# Ruling out fractional charges with products of consecutive integers: 8 electrons in 7 orbitals of alanine

Alanine (C₃H₇NO₂, SMILES CC(N)C(=O)O, with its heavy atoms numbered from the left). Bond lengths in Å: C2–C4 1.53; C4–O5 1.20; C4–O6 1.34. We keep 8 electrons in 7 atom-centred combinations of RHF/6-31G orbitals, and freeze the other 40. They are 1 = sp(C4→O6), 2 = sp(O6→C4), 3 = sp(C2→C4), 4 = sp(C4→C2), 5 = p(C4), 6 = p(O5), 7 = p′(O5). Only h_pp and the Coulomb integrals (pp|qq) are kept, with the mean field of the other repulsion integrals included in h.

H = Σ h_pq E_pq + ½ Σ (pq|rs) (E_pq E_rs − δ_qr E_ps), where E_pq = a†_p↑ a_q↑ + a†_p↓ a_q↓. It is defined by these rounded integrals, in units of 5 millihartree, with h_pq = h_qp and (pq|rs) = (qp|rs) = (rs|pq). Any others are zero.
h11 = −738, h22 = −677, h33 = −520, h44 = −728, h55 = −689, h66 = −734, h77 = −731
(11|11) = 162, (11|22) = 112, (11|33) = 72, (11|44) = 130, (11|55) = 125, (11|66) = 71, (11|77) = 72, (22|22) = 212, (22|33) = 54, (22|44) = 79, (22|55) = 86, (22|66) = 52, (22|77) = 51, (33|33) = 159, (33|44) = 100, (33|55) = 74, (33|66) = 48, (33|77) = 48, (44|44) = 166, (44|55) = 125, (44|66) = 69, (44|77) = 70, (55|55) = 126, (55|66) = 73, (55|77) = 71, (66|66) = 160, (66|77) = 144, (77|77) = 160

Proved bounds with decimals are rounded down, and the gaps between bounds come from the printed numbers. Means, estimates and other approximate numbers below are rounded one at a time, so a list of them can miss its exact total in the last digit, and one that shows as zero may just be small. The bounds and gains that are used to compare choices come from unrounded coefficients, so a proof with rounded ones can differ from them. Choices that are combined are tuned again together, so their gains do not simply add.

With no hopping, H depends only on the occupations n_p, which are 0, 1 or 2 and add up to 8:
H = Σ h_pp n_p + ½ Σ (pp|pp) n_p (n_p − 1) + Σ_{p<q} (pp|qq) n_p n_q.
Its lowest value E belongs to the best way of assigning whole electrons to the atoms' orbitals. Finding that is hard in general, and a lower bound that is to stay tight as a real molecule's bonds are pulled apart has to solve a problem of this type. The aim is to prove which assignment is best without listing them all.

## Letting the occupations be any real numbers

Eliminate n7 with the total, and complete the square in each of the others. The weights are all positive, and the constant that is left gives E ≥ −3243.03. All the squares vanish when every orbital has the same potential, as in electronegativity equalization, which happens at
n ≈ (0.61, 1.59, 0.75, 1.38, 0.37, 1.73, 1.57).

## A good assignment

Rounding these so as to keep their total gives the occupations 1211021, with the energy −3211. Now try moving one electron at a time.
From 1211021, the best moves change the energy by 2 for 1 → 4, −3 for 1 → 5, 3 for 2 → 5 and 3 for 6 → 7. Take 1 → 5.
From 0211121, the best moves change the energy by 6 for 2 → 1, 3 for 5 → 1, 5 for 5 → 4 and 0 for 6 → 7. None of them lowers it, so E ≤ −3214.

## Using that they are integers

Any sum q of occupations, with signs, is an integer, so (q − k)(q − k − 1) ≥ 0 for every integer k. Products of any two of the n_p and 2 − n_p are nonnegative too. We may subtract positive multiples of these from H, so long as its quadratic part stays positive, and complete the squares again. A product can help only if it is negative where the bound is now reached. And if the proof is to be exact, the product must be zero for the best assignment.

So in each round we use the unrounded occupations to evaluate (q − k)(q − k − 1) for every short sum q, with the k that makes it lowest, and every product of two of the n_p and 2 − n_p. Each table below has up to ten of the negative ones, picked to favour those that are short, strongly negative, and zero for our assignment. Rounding their tuned multiples can make the quadratic part negative, so we try five choices of safety margin and number of decimals, and keep the first whose bound rounds up to the highest integer.

## Round 1

With sums of up to four occupations, there are 560 products to choose from.

| product | its value there | gain, if it alone is added (computed) |
| --- | --- | --- |
| (n2 − 1)(n2 − 2) | −0.24 | 11.7 |
| (n4 − 1)(n4 − 2) | −0.23 | 2.4 |
| (n6 − 1)(n6 − 2) | −0.20 | 1.0 |
| (n7 − 1)(n7 − 2) | −0.25 | 2.8 |
| n1 (n1 − 1) | −0.24 | 2.4 |
| n3 (n3 − 1) | −0.19 | 3.4 |
| n5 (n5 − 1) | −0.23 | 1.3 |
| (n1 + n3 − 1)(n1 + n3 − 2) | −0.23 | 1.4 |
| (n1 + n6 − 2)(n1 + n6 − 3) | −0.23 | 0.8 |
| (n3 + n6 − 2)(n3 + n6 − 3) | −0.25 | 2.8 |

Each of these is zero for 0211121.

Tuning all the multiples together, and leaving out those that add little, subtract
56(n2 − 1)(n2 − 2) + 6(n4 − 1)(n4 − 2) + 14(n7 − 1)(n7 − 2) + 5 n1 (n1 − 1) + 27 n3 (n3 − 1) + 5 n5 (n5 − 1)
Completing the squares exactly then gives E ≥ −3219.97.

## Round 2

With the best multiples the quadratic part becomes flat in some directions, so the bound is now reached on a whole line or plane, and what matters is a product's mean over a distribution there. The distribution that the products so far can't rule out has means and variances of about
(0.64, 1.76, 0.94, 1.31, 0.03, 1.33, 1.99) and (0.23, 0.18, 0.06, 0.21, 0.03, 0.01, 0.01).

| product | its mean there | gain, if it alone is added (computed) |
| --- | --- | --- |
| (n6 − 1)(n6 − 2) | −0.21 | 0.4 |
| (n1 + n2 − 2)(n1 + n2 − 3) | −0.24 | 1.2 |
| (n2 + n3 − 2)(n2 + n3 − 3) | −0.18 | 1.7 |
| (n2 − n4)(n2 − n4 − 1) | −0.25 | 1.8 |
| (n3 − n6 + 1)(n3 − n6) | −0.21 | 0.2 |
| (n4 + n5 − 1)(n4 + n5 − 2) | −0.15 | 0.5 |
| (n5 − n6 + 2)(n5 − n6 + 1) | −0.20 | 0.1 |
| (n6 + n7 − 3)(n6 + n7 − 4) | −0.22 | 4.1 |
| (n2 + n7 − n4 − 2)(n2 + n7 − n4 − 3) | −0.24 | 0.2 |
| (n3 + n4 + n6 − 3)(n3 + n4 + n6 − 4) | −0.22 | 0.1 |

Each of these is zero for 0211121.

Tuning all the multiples together, and leaving out those that add little, subtract in all
40(n2 − 1)(n2 − 2) + 13(n4 − 1)(n4 − 2) + 10(n7 − 1)(n7 − 2) + 5 n1 (n1 − 1) + 6 n3 (n3 − 1) + n5 (n5 − 1) + 5(n6 − 1)(n6 − 2) + 8(n1 + n2 − 2)(n1 + n2 − 3) + 21(n2 + n3 − 2)(n2 + n3 − 3) + 24(n6 + n7 − 3)(n6 + n7 − 4)
Completing the squares exactly then gives E ≥ −3214.71.

## Result

Every assignment has an integer energy, so the bound can be rounded up. That proves that E = −3214 exactly for this Hamiltonian, and that no assignment is better than 0211121. Letting the occupations be any real numbers made the first bound too low by about 145 millihartree.

# The same method for 8 electrons in 7 orbitals of alanine with its C4–O6 bond stretched to 1.55 Å

Alanine (C₃H₇NO₂, SMILES CC(N)C(=O)O, with its heavy atoms numbered from the left), with its C4–O6 bond stretched from 1.34 to 1.55 Å. Bond lengths in Å: C2–C4 1.53; C4–O5 1.20. We keep 8 electrons in 7 atom-centred combinations of RHF/6-31G orbitals, and freeze the other 40. They are 1 = sp(C4→O6), 2 = sp(O6→C4), 3 = sp(C2→C4), 4 = sp(C4→C2), 5 = p(C4), 6 = p(O5), 7 = p′(O5). Only h_pp and the Coulomb integrals (pp|qq) are kept, with the mean field of the other repulsion integrals included in h.

H = Σ h_pq E_pq + ½ Σ (pq|rs) (E_pq E_rs − δ_qr E_ps), where E_pq = a†_p↑ a_q↑ + a†_p↓ a_q↓. It is defined by these rounded integrals, in units of 5 millihartree, with h_pq = h_qp and (pq|rs) = (qp|rs) = (rs|pq). Any others are zero.
h11 = −721, h22 = −602, h33 = −515, h44 = −719, h55 = −681, h66 = −730, h77 = −729
(11|11) = 155, (11|22) = 96, (11|33) = 71, (11|44) = 126, (11|55) = 122, (11|66) = 71, (11|77) = 72, (22|22) = 191, (22|33) = 49, (22|44) = 70, (22|55) = 74, (22|66) = 47, (22|77) = 47, (33|33) = 159, (33|44) = 100, (33|55) = 74, (33|66) = 47, (33|77) = 48, (44|44) = 166, (44|55) = 125, (44|66) = 68, (44|77) = 69, (55|55) = 126, (55|66) = 73, (55|77) = 72, (66|66) = 161, (66|77) = 145, (77|77) = 162

With no hopping, H depends only on the occupations n_p, which are 0, 1 or 2 and add up to 8:
H = Σ h_pp n_p + ½ Σ (pp|pp) n_p (n_p − 1) + Σ_{p<q} (pp|qq) n_p n_q.
Its lowest value E belongs to the best way of assigning whole electrons to the atoms' orbitals.

## Letting the occupations be any real numbers

Eliminate n7 with the total, and complete the square in each of the others. The weights are all positive, and the constant that is left gives E ≥ −3173.04. All the squares vanish when every orbital has the same potential, as in electronegativity equalization, which happens at
n ≈ (0.87, 1.45, 0.75, 1.33, 0.35, 1.77, 1.49).

## A good assignment

Rounding these so as to keep their total gives the occupations 1111022, with the energy −3122. Now try moving one electron at a time.
From 1111022, the best moves change the energy by −23 for 6 → 5, −18 for 7 → 1, −14 for 7 → 2 and −27 for 7 → 5. Take 7 → 5.
From 1111121, the best moves change the energy by 15 for 1 → 2, 9 for 5 → 1, 13 for 5 → 2 and 4 for 6 → 7. None of them lowers it, so E ≤ −3149.

## Round 1

With sums of up to four occupations, there are 560 products to choose from.

| product | its value there | gain, if it alone is added (computed) |
| --- | --- | --- |
| (n2 − 1)(n2 − 2) | −0.25 | 14.0 |
| (n4 − 1)(n4 − 2) | −0.22 | 1.9 |
| (n6 − 1)(n6 − 2) | −0.18 | 0.8 |
| (n7 − 1)(n7 − 2) | −0.25 | 3.7 |
| n1 (n1 − 1) | −0.12 | 0.3 |
| n3 (n3 − 1) | −0.19 | 3.3 |
| n5 (n5 − 1) | −0.23 | 1.2 |
| (n1 + n3 − 1)(n1 + n3 − 2) | −0.24 | 1.6 |
| (n1 + n6 − 2)(n1 + n6 − 3) | −0.23 | 1.0 |
| (n3 + n6 − 2)(n3 + n6 − 3) | −0.25 | 2.8 |

Each of these is zero for 1111121.

Tuning all the multiples together, and leaving out those that add little, subtract
59(n2 − 1)(n2 − 2) + 4(n4 − 1)(n4 − 2) + 15(n7 − 1)(n7 − 2) + 12 n3 (n3 − 1) + 8 n5 (n5 − 1)
Completing the squares exactly then gives E ≥ −3151.96.

## Round 2

With the best multiples the quadratic part becomes flat in some directions, so the bound is now reached on a whole line or plane, and what matters is a product's mean over a distribution there. The distribution that the products so far can't rule out has means and variances of about
(1.26, 1.02, 1.00, 1.07, 0.41, 2.20, 1.04) and (0.01, 0.02, 0.00, 0.07, 0.24, 0.05, 0.04).

| product | its mean there | gain, if it alone is added (computed) |
| --- | --- | --- |
| (2 − n5)(2 − n6) | −0.43 | 0.1 |
| (n1 − 1)(n1 − 2) | −0.18 | 0.5 |
| (n6 − 2)(n6 − 3) | −0.11 | 0.0 |
| n6 (2 − n6) | −0.49 | 0.1 |
| (n1 + n3 − 2)(n1 + n3 − 3) | −0.19 | 0.4 |
| (n1 + n7 − 2)(n1 + n7 − 3) | −0.20 | 0.1 |
| (n1 − n2)(n1 − n2 − 1) | −0.18 | 0.3 |
| (n4 + n5 − 1)(n4 + n5 − 2) | −0.20 | 1.0 |
| (n5 + n6 − 2)(n5 + n6 − 3) | −0.16 | 0.0 |
| (n6 + n7 − 3)(n6 + n7 − 4) | −0.18 | 2.7 |

Each of these is zero for 1111121.

Tuning all the multiples together, and leaving out those that add little, subtract in all
62(n2 − 1)(n2 − 2) + 12(n7 − 1)(n7 − 2) + 15 n3 (n3 − 1) + 5 n5 (n5 − 1) + 4(n4 + n5 − 1)(n4 + n5 − 2) + 24(n6 + n7 − 3)(n6 + n7 − 4)
Completing the squares exactly then gives E ≥ −3149.03.

## Result

Every assignment has an integer energy, so the bound can be rounded up. That proves that E = −3149 exactly for this Hamiltonian, and that no assignment is better than 1111121. Letting the occupations be any real numbers made the first bound too low by about 120 millihartree.

# The same method for 8 electrons in 7 orbitals of alanine with its C4–O6 bond stretched to 3.25 Å

Alanine (C₃H₇NO₂, SMILES CC(N)C(=O)O, with its heavy atoms numbered from the left), with its C4–O6 bond stretched from 1.34 to 3.25 Å. Bond lengths in Å: C2–C4 1.53; C4–O5 1.20. We keep 8 electrons in 7 atom-centred combinations of RHF/6-31G orbitals, and freeze the other 40. They are 1 = sp(C4→O6), 2 = p(O6→C4), 3 = sp(C2→C4), 4 = sp(C4→C2), 5 = p(C4), 6 = p(O5), 7 = p′(O5). Only h_pp and the Coulomb integrals (pp|qq) are kept, with the mean field of the other repulsion integrals included in h.

H = Σ h_pq E_pq + ½ Σ (pq|rs) (E_pq E_rs − δ_qr E_ps), where E_pq = a†_p↑ a_q↑ + a†_p↓ a_q↓. It is defined by these rounded integrals, in units of 5 millihartree, with h_pq = h_qp and (pq|rs) = (qp|rs) = (rs|pq). Any others are zero.
h11 = −633, h22 = −353, h33 = −478, h44 = −671, h55 = −637, h66 = −705, h77 = −707
(11|11) = 131, (11|22) = 39, (11|33) = 69, (11|44) = 119, (11|55) = 114, (11|66) = 70, (11|77) = 71, (22|22) = 143, (22|33) = 28, (22|44) = 34, (22|55) = 34, (22|66) = 27, (22|77) = 28, (33|33) = 154, (33|44) = 95, (33|55) = 74, (33|66) = 47, (33|77) = 47, (44|44) = 160, (44|55) = 125, (44|66) = 66, (44|77) = 66, (55|55) = 128, (55|66) = 73, (55|77) = 72, (66|66) = 165, (66|77) = 148, (77|77) = 164

With no hopping, H depends only on the occupations n_p, which are 0, 1 or 2 and add up to 8:
H = Σ h_pp n_p + ½ Σ (pp|pp) n_p (n_p − 1) + Σ_{p<q} (pp|qq) n_p n_q.
Its lowest value E belongs to the best way of assigning whole electrons to the atoms' orbitals.

## Letting the occupations be any real numbers

Eliminate n7 with the total, and complete the square in each of the others. The weights are all positive, and the constant that is left gives E ≥ −2868.60. All the squares vanish when every orbital has the same potential, as in electronegativity equalization, which happens at
n ≈ (0.91, 1.31, 0.65, 1.53, 0.41, 1.55, 1.63).

## A good assignment

Rounding these so as to keep their total gives the occupations 1111022, with the energy −2810. Now try moving one electron at a time.
From 1111022, the best moves change the energy by −31 for 6 → 4, −39 for 6 → 5, −30 for 7 → 4 and −37 for 7 → 5. Take 6 → 5.
From 1111112, the best moves change the energy by 21 for 1 → 4, 10 for 5 → 1, 8 for 5 → 4 and 2 for 7 → 6. None of them lowers it, so E ≤ −2849.

## Round 1

With sums of up to four occupations, there are 560 products to choose from.

| product | its value there | gain, if it alone is added (computed) |
| --- | --- | --- |
| (n2 − 1)(n2 − 2) | −0.21 | 8.2 |
| (n4 − 1)(n4 − 2) | −0.25 | 3.4 |
| (n6 − 1)(n6 − 2) | −0.25 | 3.1 |
| (n7 − 1)(n7 − 2) | −0.23 | 2.1 |
| n3 (n3 − 1) | −0.23 | 6.4 |
| n5 (n5 − 1) | −0.24 | 1.6 |
| (n1 + n3 − 1)(n1 + n3 − 2) | −0.25 | 2.0 |
| (n1 + n4 − 2)(n1 + n4 − 3) | −0.25 | 1.8 |
| (n1 + n6 − 2)(n1 + n6 − 3) | −0.25 | 1.5 |
| (n1 + n7 − 2)(n1 + n7 − 3) | −0.25 | 1.7 |

Each of these is zero for 1111112.

Tuning all the multiples together, and leaving out those that add little, subtract
43(n2 − 1)(n2 − 2) + 7(n4 − 1)(n4 − 2) + 10(n6 − 1)(n6 − 2) + 5(n7 − 1)(n7 − 2) + 25 n3 (n3 − 1) + 6 n5 (n5 − 1)
Completing the squares exactly then gives E ≥ −2850.52.

## Round 2

With the best multiples the quadratic part becomes flat in some directions, so the bound is now reached on a whole line or plane, and what matters is a product's mean over a distribution there. The distribution that the products so far can't rule out has means and variances of about
(1.01, 1.00, 1.00, 1.09, 0.73, 1.40, 1.78) and (0.01, 0.00, 0.00, 0.08, 0.20, 0.24, 0.17).

| product | its mean there | gain, if it alone is added (computed) |
| --- | --- | --- |
| (n4 + n5 − 1)(n4 + n5 − 2) | −0.12 | 0.3 |
| (n4 + n7 − 2)(n4 + n7 − 3) | −0.10 | 0.1 |
| (n4 − n6 + 1)(n4 − n6) | −0.17 | 0.2 |
| (n5 + n6 − 2)(n5 + n6 − 3) | −0.11 | 0.1 |
| (n6 + n7 − 3)(n6 + n7 − 4) | −0.14 | 1.2 |
| (n1 + n4 − n6)(n1 + n4 − n6 − 1) | −0.20 | 0.2 |
| (n2 + n4 − n6)(n2 + n4 − n6 − 1) | −0.18 | 0.2 |
| (n2 + n6 − n4 − 1)(n2 + n6 − n4 − 2) | −0.16 | 0.3 |
| (n3 + n6 − n4 − 1)(n3 + n6 − n4 − 2) | −0.19 | 0.2 |
| (n1 + n2 + n4 − n6 − 1)(n1 + n2 + n4 − n6 − 2) | −0.21 | 0.2 |

Each of these is zero for 1111112.

Tuning all the multiples together, and leaving out those that add little, subtract in all
49(n2 − 1)(n2 − 2) + 5(n4 − 1)(n4 − 2) + 14(n7 − 1)(n7 − 2) + 21 n3 (n3 − 1) + 6 n5 (n5 − 1) + 27(n6 + n7 − 3)(n6 + n7 − 4)
Completing the squares exactly then gives E ≥ −2849.03.

## Result

Every assignment has an integer energy, so the bound can be rounded up. That proves that E = −2849 exactly for this Hamiltonian, and that no assignment is better than 1111112. Letting the occupations be any real numbers made the first bound too low by about 98 millihartree.